Counting the levels of NaH¹¹⁺ under −2.88 at R = 2.5

An electron in ℝ³ has H = −½Δ − 11/r_A − 1/r_B in atomic units, with A and B fixed 2.5 apart. How many states, not counting spin, lie below E = −2.88?

Intervals for energies are rounded outwards (lower ends down, upper ends up). The percentage comes from the printed numbers.

The united atom, of charge 12, has n < 5 there, or 1 + 4 + 9 + 16 = 30 states. The classical phase space holds 39.1. None of this is a proof.

With ξ = (r_A+r_B)/2.5, η = (r_B−r_A)/2.5 and axial angular momentum ±m, 2r_Ar_B(H + 2.88) splits into
X = −∂(ξ²−1)∂ + m²/(ξ²−1) + 9(ξ²−1) − 30ξ and Y = −∂(1−η²)∂ + m²/(1−η²) + 9(1−η²) − 25η.
Its positive prefactor keeps the number of negative directions, so each pair of eigenvalues with αᵢ + βⱼ < 0 is one level under −2.88, whose united-atom name has l = j+m and n = i+l+1. On Laguerre and Legendre series X and Y are diagonal plus squares. Dropping all squares gives αᵢ ≥ 6(2i+m+1) − m²/4 − 50 and βⱼ ≥ l(l+1) − 25. Keeping the squares among the first N and L coefficients raises these floors, and setting the other coefficients to zero gives ceilings. That brackets the number of levels at each m:
N | L | m=0 | m=1 | m=2 | m=3 | m≥4 | states | time
0 | 0 | 0–37 | 0–26 | 0–19 | 0–10 | 0–9 | 0–165 | 1 ms
2 | 3 | 5–30 | 5–18 | 3–11 | 1–5 | 0–1 | 23–100 | 7 ms
3 | 5 | 9–22 | 6–12 | 3–5 | 1–2 | 0 | 29–60 | 7 ms
4 | 7 | 11–14 | 7 | 3 | 1 | 0 | 33–36 | 10 ms
5 | 9 | 12–13 | 7 | 3 | 1 | 0 | 34–35 | 10 ms
6 | 12 | 12 | 7 | 3 | 1 | 0 | 34 | 20 ms

Here are the eigenvalues, each certified to a unit in its last place, and the last β with which each α has a negative sum. All of them grow with m, so the first empty m ends the list.
m = 0: α = −30.5, −22.8, −11.2, 3.6, 20.9, …; β = −16.4, −0.3, 12.9, 22.3, 28.5, 37.1, …. −30.5 pairs up to 28.5 (1sσ to 5gσ); −22.8 pairs up to 22.3 (2sσ to 5fσ); −11.2 pairs up to −0.3 (3sσ, 4pσ); 3.6 pairs up to −16.4 (4sσ).
m = 1: α = −28.7, −18.1, −4.7, 11.5, …; β = −7.6, 7.2, 19.0, 27.9, 37.0, …. −28.7 pairs up to 27.9 (2pπ to 5gπ); −18.1 pairs up to 7.2 (3pπ, 4dπ); −4.7 pairs up to −7.6 (4pπ).
m = 2: α = −26.1, −13.5, 1.6, …; β = 1.7, 15.4, 26.5, …. −26.1 pairs up to 15.4 (3dδ, 4fδ); −13.5 pairs up to 1.7 (4dδ).
m = 3: α = −23.2, −8.8, …; β = 11.5, 24.5, …. −23.2 pairs up to 11.5 (4fφ).
m = 4: α = −20.0, …; β = 22.1, …. No sum is negative.
That makes exactly 12 + 2×(7 + 3 + 1) = 34 states.

Compared with the united atom, 5fσ, 5gσ and 5gπ have sunk below −2.88. As 34 > 30, merging the nuclei, which does bound the ground state from below, fails for excited ones. The last level in is 5fσ, in [−2.941, −2.940], and the first out is 5gδ, in [−2.844, −2.843]. Phase space was 15% too high.

At R = 1.25, X's last terms become 2.25(ξ²−1) − 15ξ, and Y's 2.25(1−η²) − 12.5η.
m = 0: α = −22.60, −15.77, −9.74, −1.27, 9.38, …; β = −7.32, 2.37, 9.61, 14.94, 22.12, 31.78, …. −22.60 pairs up to 22.12 (1sσ to 5gσ); −15.77 pairs up to 14.94 (2sσ to 5fσ); −9.74 pairs up to 9.61 (3sσ to 5dσ); −1.27 pairs up to −7.32 (4sσ).
m = 1: α = −22.38, −14.50, −6.46, 3.34, …; β = −1.72, 7.08, 14.28, 22.02, 31.75, …. −22.38 pairs up to 22.02 (2pπ to 5gπ); −14.50 pairs up to 14.28 (3pπ to 5fπ); −6.46 pairs up to −1.72 (4pπ).
m = 2: α = −21.81, −12.85, −3.34, …; β = 4.53, 13.19, 21.72, 31.67, …. −21.81 pairs up to 21.72 (3dδ to 5gδ); −12.85 pairs up to 4.53 (4dδ).
m = 3: α = −21.00, −11.00, …; β = 11.84, 21.24, …. −21.00 pairs up to 11.84 (4fφ).
m = 4: α = −20.0, …; β = 20.6, …. No sum is negative.
That makes exactly 13 + 2×(8 + 4 + 1) = 39 states. From R = 2.5, the list gains 5gδ, 5fπ and 5dσ.

At R = 5, X's last terms become 36(ξ²−1) − 60ξ, and Y's 36(1−η²) − 50η.
m = 0: α = −52.9, −34.7, −11.8, 14.8, 44.5, …; β = −35.2, −6.9, 18.0, 38.7, 52.4, 57.0, …. −52.9 pairs up to 52.4 (1sσ to 5gσ); −34.7 pairs up to 18.0 (2sσ to 4dσ); −11.8 pairs up to −6.9 (3sσ, 4pσ); 14.8 pairs up to −35.2 (4sσ).
m = 1: α = −45.2, −24.3, 0.6, 28.9, …; β = −20.2, 6.5, 29.5, 47.7, …. −45.2 pairs up to 29.5 (2pπ to 4fπ); −24.3 pairs up to 6.5 (3pπ, 4dπ); 0.6 pairs up to −20.2 (4pπ).
m = 2: α = −37.1, −13.8, 12.9, …; β = −4.9, 20.1, 41.2, …. −37.1 pairs up to 20.1 (3dδ, 4fδ); −13.8 pairs up to −4.9 (4dδ).
m = 3: α = −28.6, −3.4, …; β = 10.6, 34.1, …. −28.6 pairs up to 10.6 (4fφ).
m = 4: α = −20.0, …; β = 26.5, …. No sum is negative.
That makes exactly 11 + 2×(6 + 3 + 1) = 31 states. From R = 2.5, the list loses 5gπ and 5fσ.